N-representability conditions along a potential curve: starting from the valence electrons of hydrogen sulfide with its S–H2 and S–H3 bonds stretched to 1.90 Å

We compare three geometries.
A. Hydrogen sulfide (H₂S, SMILES S), with its S–H2 and S–H3 bonds stretched from 1.33 to 1.90 Å.
B. Hydrogen sulfide, with its S–H2 and S–H3 bonds stretched from 1.33 to 2.30 Å.
C. Hydrogen sulfide, with its S–H2 and S–H3 bonds stretched from 1.33 to 2.80 Å.

We keep 8 electrons in 6 atom-centred combinations of RHF/cc-pVDZ orbitals, and freeze the other 10. They are 1 = s(S), 2 = px(S), 3 = p(S→H2), 4 = s(H2), 5 = p(S→H3), 6 = s(H3).

H = Σ h_pq E_pq + ½ Σ (pq|rs)(E_pq E_rs − δ_qr E_ps), where E_pq = a_p†a_q + b_p†b_q, and a and b annihilate up and down electrons. Our bounds are for this finite model, defined by these rounded integrals, with h_pq = h_qp, (pq|rs) = (qp|rs) = (rs|pq) and all others zero. Repulsion integrals under 4 were replaced by their mean field. All energies are in millihartree. H leaves out the nuclear repulsion and the frozen electrons' energy, which change with the geometry, so only the gaps can be compared between geometries. Each integral is given at A/B/C.
h11 = −3538/−3520/−3472, h22 = −3045/−2975/−2909, h33 = −3167/−3015/−2893, h44 = −2278/−2015/−1766, h55 = −3167/−3015/−2893, h66 = −2278/−2015/−1766, h13 = −187/−130/−69, h14 = −53/−27/−12, h15 = −187/−130/−69, h16 = −53/−27/−12, h34 = −112/−36/8, h35 = −42/−20/−3, h36 = −12/−4/−2, h45 = −12/−4/−2, h46 = −11/−7/−4, h56 = −112/−36/8
(11|11) = 555/542/533, (11|22) = 471/477/480, (11|33) = 467/469/466, (11|44) = 243/215/184, (11|55) = 467/469/466, (11|66) = 243/215/184, (22|22) = 471/475/478, (22|33) = 432/423/417, (22|44) = 252/217/183, (22|55) = 432/423/417, (22|66) = 252/217/183, (33|33) = 520/486/465, (33|44) = 320/264/215, (33|55) = 445/424/410, (33|66) = 254/217/182, (44|44) = 697/658/631, (44|55) = 254/217/182, (44|66) = 189/159/131, (55|55) = 520/486/465, (55|66) = 320/264/215, (66|66) = 697/658/631
(12|12) = 97/103/105, (13|13) = 84/93/97, (15|15) = 84/93/97, (23|23) = 31/28/26, (25|25) = 31/28/26, (34|34) = 9/6/4, (35|35) = 35/29/26, (56|56) = 9/6/4
(11|13) = −22/−18/−13, (11|14) = 8/0/0, (11|15) = −22/−18/−13, (11|16) = 8/0/0, (11|34) = −15/−14/−13, (11|35) = −13/−5/0, (11|56) = −15/−14/−13, (22|13) = 15/8/0, (22|15) = 15/8/0, (22|34) = −7/−9/−9, (22|56) = −7/−9/−9, (33|13) = 50/35/21, (33|15) = 10/7/0, (33|34) = 0/−4/−7, (33|35) = 11/5/0, (33|56) = −8/−9/−9, (44|13) = 53/45/35, (44|14) = −17/−10/−6, (44|34) = 6/−5/−12, (44|35) = 12/6/0, (55|13) = 10/7/0, (55|15) = 50/35/21, (55|34) = −8/−9/−9, (55|35) = 11/5/0, (55|56) = 0/−4/−7, (66|15) = 53/45/35, (66|16) = −17/−10/−6, (66|35) = 12/6/0, (66|56) = 6/−5/−12
(12|23) = 17/10/5, (12|25) = 17/10/5, (13|14) = −10/−8/−6, (13|15) = −12/−5/0, (13|34) = 12/9/6, (13|35) = 12/9/5, (15|16) = −10/−8/−6, (15|35) = 12/9/5, (15|56) = 12/9/6, (23|25) = 4/0/0

We want one set of conditions that bounds the energy E of the lowest singlet well at all three geometries. Which are needed where? The variational 2-RDM (two-electron reduced density matrix) lower bound, or bootstrap, is a semidefinite program. Its unknowns are the one- and two-body moments (expectation values), and it minimizes ⟨H⟩ under conditions that the true state meets. The moments that it finds, the minimizer, need not be those of any state. They can be taken real, and averaged over spin rotations and the changes of orbitals' signs that leave H unchanged. We start with the sum rules ⟨N⟩ = 8, ⟨E_pq N⟩ = 8⟨E_pq⟩ and ⟨S²⟩ = 0, and with ⟨O†O⟩ ≥ 0 for every O that removes two electrons (the P condition), adds two (Q) or moves one (G). At each step we try further conditions, going on to larger ones, up to a limit, if none gains much. We shortlist them by their results, and from that list keep the cheapest that lowers the largest gap at least three quarters as much as the best.

For orbital 1, say, α1 = a1†a1, β1 = b1†b1, α1′ = 1 − α1, n1 = E11, m1 = 2 − n1, q1 = n1 − 1, S1 is its spin, and z1 and s1 project on zero and single occupation. Numbers are computed in floating point unless they are called proved. Proved bounds are rounded outwards. Unproved energies and gains can be off by 1 in their last digit, as we round them so that they add up. Working uses the printed numbers, an expectation value given without working uses the unrounded moments, and a 0 may be a small number rounded.

The upper bounds come from trial states. Their main configurations are given as the number of electrons in each orbital, with their weights rounded down.
At A, the lowest singlet eigenvector is at −14608.521, with 221111 51.0%, 221120 12.4%, 222011 12.4%, 220211 7.4%, 221102 7.4%, 222020 2.5%.
At B, the lowest singlet eigenvector is at −13905.744, with 221111 68.9%, 221120 8.0%, 222011 8.0%, 220211 5.4%, 221102 5.4%, 220220 0.97%.
At C, the lowest singlet eigenvector is at −13338.676, with 221111 87.6%, 221120 3.0%, 222011 3.0%, 220211 2.5%, 221102 2.5%, 122111 0.26%.

Step 1. P, Q and G leave gaps of 2.455, 3.619 and 3.871.

We look at A. We show a few of the moments, rounded, in units of 10⁻⁴. We mostly pick ones that differ a lot from the trial state's, or that a test below depends on.
moment | meaning | trial state | minimizer
S3·S4 | spin correlation of p(S→H2) and s(H2) | −5324 | −5353
S3·S5 | spin correlation of p(S→H2) and p(S→H3) | 301 | 503
S3·S6 | spin correlation of p(S→H2) and s(H3) | −329 | −514
S4·S5 | spin correlation of s(H2) and p(S→H3) | −329 | −514
S4·S6 | spin correlation of s(H2) and s(H3) | 301 | 493
E31² | a pair from s(S) to p(S→H2) | −192 | −233
E51² | a pair from s(S) to p(S→H3) | −192 | −233
Against the trial state, the minimizer changes the terms of H that move no electrons by −3.21. Among the others, it saves most on moving a pair from s(S) to p(S→H2) (−0.35), then a pair from s(S) to p(S→H3) (−0.35), then a pair from px(S) to p(S→H2) (−0.23).

To find the numbered tests, we scan thousands of simple inequalities at the minimizer, and pick a few that it breaks, favouring short ones with a large estimated gain. For contrast, we sometimes add one that it meets.

Erdahl's T2 condition is ⟨O†O + OO†⟩ ≥ 0 for any sum O of products of a creator followed by two annihilators. The three-body terms cancel.
(1) This tests the amplitude for moving two electrons from s(H2) and p(S→H3) to p(S→H2) and s(H3) with the T2 operators u = b3†a3a4, v = b5†a3a6 and w = b5†a4a5, writing (u,v) for ⟨u†v + vu†⟩.
(u,u) = ⟨α3β3′α4 + α3′β3α4′⟩ = ⟨β3 − α3β3 + α3α4 − β3α4⟩ = 5355 − 1778 + 39 − 3608 = 8
(v,v) = ⟨α3β5′α6 + α3′β5α6′⟩ = ⟨β5 − α3β5 + α3α6 − β5α6⟩ = 5355 − 2641 + 2398 − 3608 = 1504
(w,w) = ⟨α4α5β5′ + α4′α5′β5⟩ = ⟨β5 + α4α5 − α4β5 − α5β5⟩ = 5355 + 2398 − 2741 − 1778 = 3234
(u,v) = ⟨−a6†b3†b5a4⟩ = −129
(u,w) = ⟨a3†b5†b3a5⟩ = −336
(v,w) = ⟨a3†a6†a5a4⟩ = 2112
For O = 4u − v + w, (O,O) = 16(8) + 1504 + 3234 − 8(−129) + 8(−336) − 2(2112) = −1014, which is impossible. The trial state gives 226. Mixing in 1014/1240 ≈ 82% of the trial state would repair it, so alone it can close at most that much of the gap.

We look at B.
moment | meaning | trial state | minimizer
S3·S5 | spin correlation of p(S→H2) and p(S→H3) | 776 | 1119
S4·S6 | spin correlation of s(H2) and s(H3) | 784 | 1104
S5·S6 | spin correlation of p(S→H3) and s(H3) | −6074 | −6146
E31² | a pair from s(S) to p(S→H2) | −129 | −162
E51² | a pair from s(S) to p(S→H3) | −129 | −162
Against the trial state, the minimizer changes the terms of H that move no electrons by −4.32. Among the others, it saves most on moving a pair from s(S) to p(S→H2) (−0.31), then a pair from s(S) to p(S→H3) (−0.31), then a pair from px(S) to p(S→H2) (−0.26).

(2) W = 5 S5·S6 − 3 S3·S5 vanishes unless p(S→H3) has an unpaired electron. If only orbital 6 has one too, W ≥ −15/4, and if only 3 has, W ≥ −¾. If both have, W is ½ in the quartet and −4 or 3 in the doublets. So W ≥ −4 s5.
⟨4 s5 + 5 S5·S6 − 3 S3·S5⟩ = 4(8302) + 5(−6146) − 3(1119) = −879, which is impossible. The trial state gives 483. So alone it can close at most 879/1362 ≈ 65% of the gap.

We look at C.
moment | meaning | trial state | minimizer
S3·S4 | spin correlation of p(S→H2) and s(H2) | −6183 | −6830
S3·S6 | spin correlation of p(S→H2) and s(H3) | −2647 | −2133
S4·S5 | spin correlation of s(H2) and p(S→H3) | −2647 | −2133
E43 | an electron from p(S→H2) to s(H2) | 4530 | 4719
E65 | an electron from p(S→H3) to s(H3) | 4530 | 4719
Against the trial state, the minimizer changes the terms of H that move no electrons by +1.12. Among the others, it saves most on moving an electron from p(S→H2) to s(H2) (−2.19), then an electron from p(S→H3) to s(H3) (−2.19).

(3) This tests the spins and occupations of p(S→H2), s(H2) and s(H3) with the T2 operators u = a6†a3a4 and v = b6†a3b4.
(u,u) = ⟨α3α4α6′ + α3′α4′α6⟩ = ⟨α6 + α3α4 − α3α6 − α4α6⟩ = 4985 + 83 − 1806 − 3134 = 128
(v,v) = ⟨α3β4β6′ + α3′β4′β6⟩ = ⟨β6 + α3β4 − α3β6 − β4β6⟩ = 4985 + 4637 − 3228 − 3134 = 3260
(u,v) = ⟨a4†b6†b4a6⟩ = −1304
For O = 3u + v, (O,O) = 9(128) + 3260 + 6(−1304) = −3412, which is impossible. The trial state gives 720.

(4) The spin of p(S→H3) can couple to s(H3) only while that holds one electron, and S5·S6 is −¾ in a singlet and ¼ in a triplet. So S5·S6 ≥ −¾ s6.
⟨¾ s6 + S5·S6⟩ = ¾(9379) + (−6830) ≈ 204, so it holds. The trial state gives 855.

T1 is like T2, but for products of three annihilators. T2′ extends T2 by letting each of its two squares add its own single annihilators, on any of the same orbitals, to O. Braces limit O to some orbitals. Three sets in braces give the orbitals for each of O's three factors. We can ask that a few orbitals have a positive reduced density matrix, with only the electron numbers and spins that the other orbitals can complete. Its higher moments are new unknowns, shared with any other condition on those orbitals.
A condition's cost is its number of Lagrange multipliers: one for an equation or inequality, and r(r + 1)/2 for each spin block with r rows, which makes 2034 for P, Q and G. Its gain is the rise in the bound when we add it and solve again.
To search for good orbitals for a type of condition, we estimate the gains of many choices at one geometry, solve with up to three of the most promising, and list the best at that geometry. Other candidates may just take the orbitals of a numbered test. In all we solve with 20 conditions, and list 11.
condition | cost | gain at A | gain at B | gain at C | largest gap
(1) alone | 1 | 0.644 | 1.556 | 0.693 | 3.178
(2) alone | 1 | 0.000 | 0.820 | 0.974 | 2.897
density matrix of {1,2} | 15 | 0.001 | 0.000 | 0.000 | 3.871
T1 on {3,4}{3,4}{5,6} | 39 | 0.494 | 1.450 | 1.973 | 2.169
T2 on {1,2} | 39 | 0.000 | 0.000 | 0.000 | 3.871
T2 on {3,4}†{6}{1,5,6} | 65 | 0.629 | 1.640 | 1.987 | 1.979
T2′ on {1,2} | 81 | 0.000 | 0.000 | 0.000 | 3.871
density matrix of {3,4,6} | 91 | 0.846 | 1.706 | 2.466 | 1.913
(2) for every choice of orbitals | 120 | 0.003 | 0.839 | 0.988 | 2.883
T1 on {3,4}{5,6}{3,4,5,6} | 146 | 0.562 | 1.540 | 2.077 | 2.079
T2 on {3,5}†{3,5}{4,6} | 172 | 0.848 | 1.737 | 1.915 | 1.956
We keep T1 on {3,4}{3,4}{5,6}, and the gaps become 1.961, 2.169 and 1.898.

Step 2. The largest gap is at B.
moment | meaning | trial state | minimizer
s5 | p(S→H3) singly occupied | 8296 | 8265
S3·S5 | spin correlation of p(S→H2) and p(S→H3) | 776 | 938
S4·S5 | spin correlation of s(H2) and p(S→H3) | −923 | −1093
E31² | a pair from s(S) to p(S→H2) | −129 | −179
E51² | a pair from s(S) to p(S→H3) | −129 | −174

(5) This tests the amplitude for moving two electrons from s(H2) and p(S→H3) to p(S→H2) and s(H3) with the T2 operators u = b5†a5a6, v = b3†a3a6 and w = b3†a4a5.
(u,u) = ⟨α5β5′α6 + α5′β5α6′⟩ = ⟨β5 − α5β5 + α5α6 − β5α6⟩ = 5183 − 1050 + 96 − 4127 = 102
(v,v) = ⟨α3β3′α6 + α3′β3α6′⟩ = ⟨β3 − α3β3 + α3α6 − β3α6⟩ = 5181 − 1050 + 2198 − 2926 = 3403
(w,w) = ⟨β3′α4α5 + β3α4′α5′⟩ = ⟨β3 − β3α4 − β3α5 + α4α5⟩ = 5181 − 4129 − 2339 + 2199 = 912
(u,v) = ⟨−a3†b5†b3a5⟩ = 625
(u,w) = ⟨a6†b3†b5a4⟩ = 180
(v,w) = ⟨a3†a6†a5a4⟩ = 1419
For O = 15u − 4v + 3w, (O,O) = 225(102) + 16(3403) + 9(912) − 120(625) + 90(180) − 24(1419) = −7250, which is impossible. The trial state gives 2808.

Doublet or quartet limits O to that spin.
We solve with 22 conditions, and list 10.
condition | cost | gain at A | gain at B | gain at C | largest gap
(5) with any coefficients | 6 | 0.272 | 0.245 | 0.113 | 1.924
density matrix of {2,4} | 15 | 0.000 | 0.001 | 0.008 | 2.168
T2 on {2,4} | 39 | 0.000 | 0.001 | 0.008 | 2.168
T1 on {6}{3,4}{1,5,6} | 65 | 0.014 | 0.078 | 0.059 | 2.091
T2′ on {2,4} | 81 | 0.000 | 0.001 | 0.008 | 2.168
T1 on {5,6}{3,4,5}{3,4,6} | 181 | 0.121 | 0.095 | 0.119 | 2.074
T1 on {3,4,5,6} | 220 | 0.132 | 0.099 | 0.126 | 2.070
T1 on {1,2,5,6} | 220 | 0.269 | 0.353 | 0.146 | 1.816
quartet T2 on {1,3,4,5}†{3,5,6}{4,5,6} | 300 | 0.621 | 0.422 | 0.269 | 1.747
density matrix of {1,3,5,6} | 507 | 1.053 | 1.249 | 1.035 | 0.920
We keep the density matrix of {1,3,5,6}, and the gaps become 0.908, 0.920 and 0.863.

Step 3. The largest gap is at B.
moment | meaning | trial state | minimizer
m2 | holes in px(S) | 4 | 52
q4 | excess electrons in s(H2) | −305 | −279
z2 | px(S) empty | 2 | 17
S2·S6 | spin correlation of px(S) and s(H3) | 0 | −17
E52² | a pair from px(S) to p(S→H3) | −49 | −158

(6) The spin of px(S) can't pair fully with s(H2) and s(H3) at once. They have spin j ≤ 1, and its product with a spin ½ is at least −(j + 1)/2. So S2·(S4 + S6) ≥ −s2.
⟨s2 + S2·S4 + S2·S6⟩ = 19 + (−6) + (−17) = −4, which is impossible. The trial state gives 0.

(7) X = q3 + q4, the electrons in p(S→H2) and s(H2) less 2, takes integer values, so X² ≥ X.
⟨X⟩ = ⟨q3 + q4⟩ = 376 + (−279) = 97
⟨X²⟩ = ⟨2 − s3 − s4 + 2 q3q4⟩ = 20000 − 8287 − 8337 + 2(−1645) = 86
⟨½X(X − 1)⟩ = ½(86) − ½(97) = −5.5, which is impossible. The trial state gives 8.

We solve with 17 conditions, and list 9.
condition | cost | gain at A | gain at B | gain at C | largest gap
density matrix of {3,4} | 15 | 0.000 | 0.010 | 0.083 | 0.910
(7) for every choice of orbitals | 15 | 0.000 | 0.010 | 0.075 | 0.910
(6) for every choice of orbitals | 60 | 0.013 | 0.012 | 0.000 | 0.908
T2′ on {2,6} | 81 | 0.008 | 0.003 | 0.000 | 0.917
T1 on {1,2,3,4} | 220 | 0.220 | 0.204 | 0.183 | 0.716
T1 on {3,4,5,6} | 220 | 0.025 | 0.025 | 0.143 | 0.895
T2 on {3,5,6}†{1,3,4}{1,3,4} | 423 | 0.150 | 0.124 | 0.106 | 0.796
density matrix of {1,2,3,4} | 507 | 0.344 | 0.281 | 0.241 | 0.639
density matrix of {1,3,4,6} | 507 | 0.579 | 0.614 | 0.634 | 0.329
We keep the density matrix of {1,3,4,6}, and the gaps become 0.329, 0.306 and 0.229.

The non-parallelity error, the largest gap less the smallest, has gone from 1.416 to 0.100. For comparison, P, Q and G would leave 0.795, 1.128 and 1.301 with all of T1 at a cost of 2695, or 0.041, 0.131 and 0.237 with all of T2′ at a cost of 30201.

For the conditions that we kept, the Lagrange multipliers write H as a constant plus terms with nonnegative expectation values (a sum-of-squares certificate, too long to print). Rounding them and the trial states, checking in exact arithmetic and rounding the result outwards proves −14608.851 ≤ E(A) ≤ −14608.520, −13906.051 ≤ E(B) ≤ −13905.744 and −13338.906 ≤ E(C) ≤ −13338.676.
Evaluating the certificate in the trial state shows where the remaining gap at A is, rounded so as to add up: 0.077 in P, 0.067 in Q, 0.113 in G, 0.040 in the density matrix of {1,3,5,6} and 0.032 in the density matrix of {1,3,4,6}. The other condition has under 0.001.